Thermal correlation of the spin-½ XYZ model on the prismatic pentagonal lattice with two types of bond at T = 25

The infinite prismatic pentagonal lattice has sites A, B and C in each cell (x,y). With a bare letter meaning cell 0, the bonds of type 1 are the translates of A–B, A–B(−1,0) and C–C(1,0); those of type 2 are the translates of A–C(0,−1) and B–C. Each site has Pauli matrices X, Y, Z, and H is the sum of XᵢXⱼ + 2 YᵢYⱼ + 4 ZᵢZⱼ over bonds of type 1 and (1/2) XᵢXⱼ + YᵢYⱼ + 2 ZᵢZⱼ over bonds of type 2. Bound ⟨Z₁Z₂⟩, where spin 1 is on A and spin 2 is on B, in any equilibrium state at temperature T = 25 that has all of H's symmetries.

Bounds are rounded outwards (lower ones down, upper ones up), unless marked "about". Gaps come from the printed numbers.

In equilibrium no local operator a can lower the free energy, which gives the energy–entropy balance ⟨a†[H,a]⟩/T ≥ ⟨a†a⟩ ln(⟨a†a⟩/⟨aa†⟩). The right side is convex, and so at least its tangent (1 + t)⟨a†a⟩ − c⟨aa†⟩ whenever c ≥ eᵗ.

Number the nearby sites 3 = B(−1,0), 4 = C(0,−1), 5 = A(1,0), 6 = C. Then [H, X₁] = −4iZ₁Y₂ + 8iY₁Z₂ − 4iZ₁Y₃ + 8iY₁Z₃ − 2iZ₁Y₄ + 4iY₁Z₄ and [H, Z₁] = −2iY₁X₂ + 4iX₁Y₂ − 2iY₁X₃ + 4iX₁Y₃ − iY₁X₄ + 2iX₁Y₄, and so on. Symmetry, with complex conjugation, reduces the averages needed below to m₁ = ⟨Z₁Z₂⟩, m₂ = ⟨X₁X₂⟩, m₃ = ⟨Y₁Y₂⟩, m₄ = ⟨Y₁Y₄⟩, m₅ = ⟨Z₁Z₄⟩, m₆ = ⟨Z₂Z₃⟩, m₇ = ⟨Z₂Z₄⟩, m₈ = ⟨X₁X₄⟩, m₉ = ⟨Y₂Y₃⟩, m₁₀ = ⟨Y₂Y₄⟩, m₁₁ = ⟨X₂X₃⟩ and m₁₂ = ⟨X₂X₄⟩. Each inequality is scaled to whole numbers.

For a lower bound:
a = X₁X₂ − Y₁Y₂ has ⟨a†a⟩ = 2 + 2m₁, ⟨aa†⟩ = 2 + 2m₁ and ⟨a†[H,a]⟩ = −32m₁ − 4m₂ − 8m₃ − 4m₄ − 16m₅ − 32m₆ − 16m₇ − 2m₈, and with t = 0, c = 1 gives −16m₁ − 2m₂ − 4m₃ − 2m₄ − 8m₅ − 16m₆ − 8m₇ − m₈ ≥ 0.
a = X₂ − X₁ − iY₁Z₂ + iZ₁Y₂ has ⟨a†a⟩ = 4 − 4m₁ − 4m₂ − 4m₃, ⟨aa†⟩ = 4 + 4m₁ − 4m₂ + 4m₃ and ⟨a†[H,a]⟩ = 48 − 80m₁ − 56m₂ − 64m₃ − 8m₄ − 16m₅ + 32m₆ + 16m₇ − 4m₈ + 16m₉ + 8m₁₀ + 8m₁₁ + 4m₁₂, and with t = 1, c = 11/4 gives 123 + 395m₁ − 131m₂ + 411m₃ − 8m₄ − 16m₅ + 32m₆ + 16m₇ − 4m₈ + 16m₉ + 8m₁₀ + 8m₁₁ + 4m₁₂ ≥ 0.
a = −iY₂ + X₁Z₂ + iY₁ − Z₁X₂ has ⟨a†a⟩ = 4 − 4m₁ − 4m₂ − 4m₃, ⟨aa†⟩ = 4 + 4m₁ + 4m₂ − 4m₃ and ⟨a†[H,a]⟩ = 40 − 72m₁ − 48m₂ − 56m₃ − 8m₄ − 16m₅ + 32m₆ + 16m₇ − 4m₈ + 16m₉ + 8m₁₀ + 8m₁₁ + 4m₁₂, and with t = 1, c = 11/4 gives 115 + 403m₁ + 427m₂ − 131m₃ − 8m₄ − 16m₅ + 32m₆ + 16m₇ − 4m₈ + 16m₉ + 8m₁₀ + 8m₁₁ + 4m₁₂ ≥ 0.
a = −iY₂ − X₁Z₂ − iY₁ − Z₁X₂ has ⟨a†a⟩ = 4 − 4m₁ + 4m₂ + 4m₃, ⟨aa†⟩ = 4 + 4m₁ − 4m₂ + 4m₃ and ⟨a†[H,a]⟩ = 24 − 56m₁ + 16m₂ + 8m₃ − 8m₄ − 16m₅ + 32m₆ + 16m₇ − 4m₈ − 16m₉ − 8m₁₀ − 8m₁₁ − 4m₁₂, and with t = 1, c = 11/4 gives 99 + 419m₁ − 459m₂ + 83m₃ − 8m₄ − 16m₅ + 32m₆ + 16m₇ − 4m₈ − 16m₉ − 8m₁₀ − 8m₁₁ − 4m₁₂ ≥ 0.
Added with weights 66, 3, 16, 14, these make 3595 + 12443m₁ − 119m₂ + 35m₃ − 396m₄ − 1056m₅ − 198m₈ + 80m₉ + 40m₁₀ + 40m₁₁ + 20m₁₂ ≥ 0. As no m exceeds 1 in size, m₁ ≥ −5579/12443, about −0.448.

For an upper bound:
a = X₁X₂ + Y₁Y₂ has ⟨a†a⟩ = 2 − 2m₁, ⟨aa†⟩ = 2 − 2m₁ and ⟨a†[H,a]⟩ = −32m₁ − 4m₂ − 8m₃ − 4m₄ − 16m₅ + 32m₆ + 16m₇ − 2m₈, and with t = 0, c = 1 gives −16m₁ − 2m₂ − 4m₃ − 2m₄ − 8m₅ + 16m₆ + 8m₇ − m₈ ≥ 0.
a = −iY₂ + Z₁X₂ has ⟨a†a⟩ = 2 + 2m₁, ⟨aa†⟩ = 2 − 2m₁ and ⟨a†[H,a]⟩ = −16 − 32m₁ − 8m₂ − 4m₃ − 4m₄ − 8m₅ − 16m₆ − 8m₇ − 2m₈, and with t = 1/8, c = 17/15 gives −187 − 1739m₁ − 96m₂ − 48m₃ − 48m₄ − 96m₅ − 192m₆ − 96m₇ − 24m₈ ≥ 0.
a = X₂ + X₁ − iY₁Z₂ − iZ₁Y₂ has ⟨a†a⟩ = 4 + 4m₁ + 4m₂ − 4m₃, ⟨aa†⟩ = 4 − 4m₁ + 4m₂ + 4m₃ and ⟨a†[H,a]⟩ = −16 − 48m₁ − 24m₂ − 8m₄ − 16m₅ − 32m₆ − 16m₇ − 4m₈ + 16m₉ + 8m₁₀ − 8m₁₁ − 4m₁₂, and with t = 1/4, c = 9/7 gives −87 − 2111m₁ − 143m₂ + 1775m₃ − 56m₄ − 112m₅ − 224m₆ − 112m₇ − 28m₈ + 112m₉ + 56m₁₀ − 56m₁₁ − 28m₁₂ ≥ 0.
a = −iY₂ + X₁Z₂ − iY₁ + Z₁X₂ has ⟨a†a⟩ = 4 + 4m₁ − 4m₂ + 4m₃, ⟨aa†⟩ = 4 − 4m₁ + 4m₂ + 4m₃ and ⟨a†[H,a]⟩ = −24 − 56m₁ + 16m₂ − 40m₃ − 8m₄ − 16m₅ − 32m₆ − 16m₇ − 4m₈ − 16m₉ − 8m₁₀ + 8m₁₁ + 4m₁₂, and with t = 1/4, c = 9/7 gives −143 − 2167m₁ + 1887m₂ − 255m₃ − 56m₄ − 112m₅ − 224m₆ − 112m₇ − 28m₈ − 112m₉ − 56m₁₀ + 56m₁₁ + 28m₁₂ ≥ 0.
Added with weights 181, 13, 1, 1, these make −2661 − 29781m₁ + 134m₂ + 172m₃ − 1098m₄ − 2920m₅ − 48m₆ − 24m₇ − 549m₈ ≥ 0. As no m exceeds 1 in size, m₁ ≤ 2284/29781, about 0.077.

Imposing this for every a on k connected sites, at 12 equally spaced t up to ±0.6875, with stationarity and positive density matrices on k + 1 sites, is a semidefinite program. Gaps are relative to the size of a 14-site cluster's uncertified −0.16.
k | shapes of k sites | unknown averages | m₁ ≥ | m₁ ≤ | gap | time
1 | 2 | 9 | −1.000 | 0.432 | 895% | 0.2 s
2 | 3 | 24 | −0.281 | −0.075 | 129% | 0.5 s
3 | 5 | 270 | −0.209 | −0.123 | 54% | 12 s

At k = 3, the range is [−1.000, 1.000] without the balance inequalities, [−0.503, −0.121] with only the negative t, [−0.210, −0.105] with only the positive t, and [−0.215, −0.121] with four t up to ±0.5625. Leaving out stationarity changes neither end by as much as 0.001. At other temperatures, with the t spaced to suit, it is [−0.043, −0.038] at T = 100, [−0.091, −0.071] at T = 50, [−0.501, −0.166] at T = 25/2 and [−0.851, −0.145] at T = 25/4.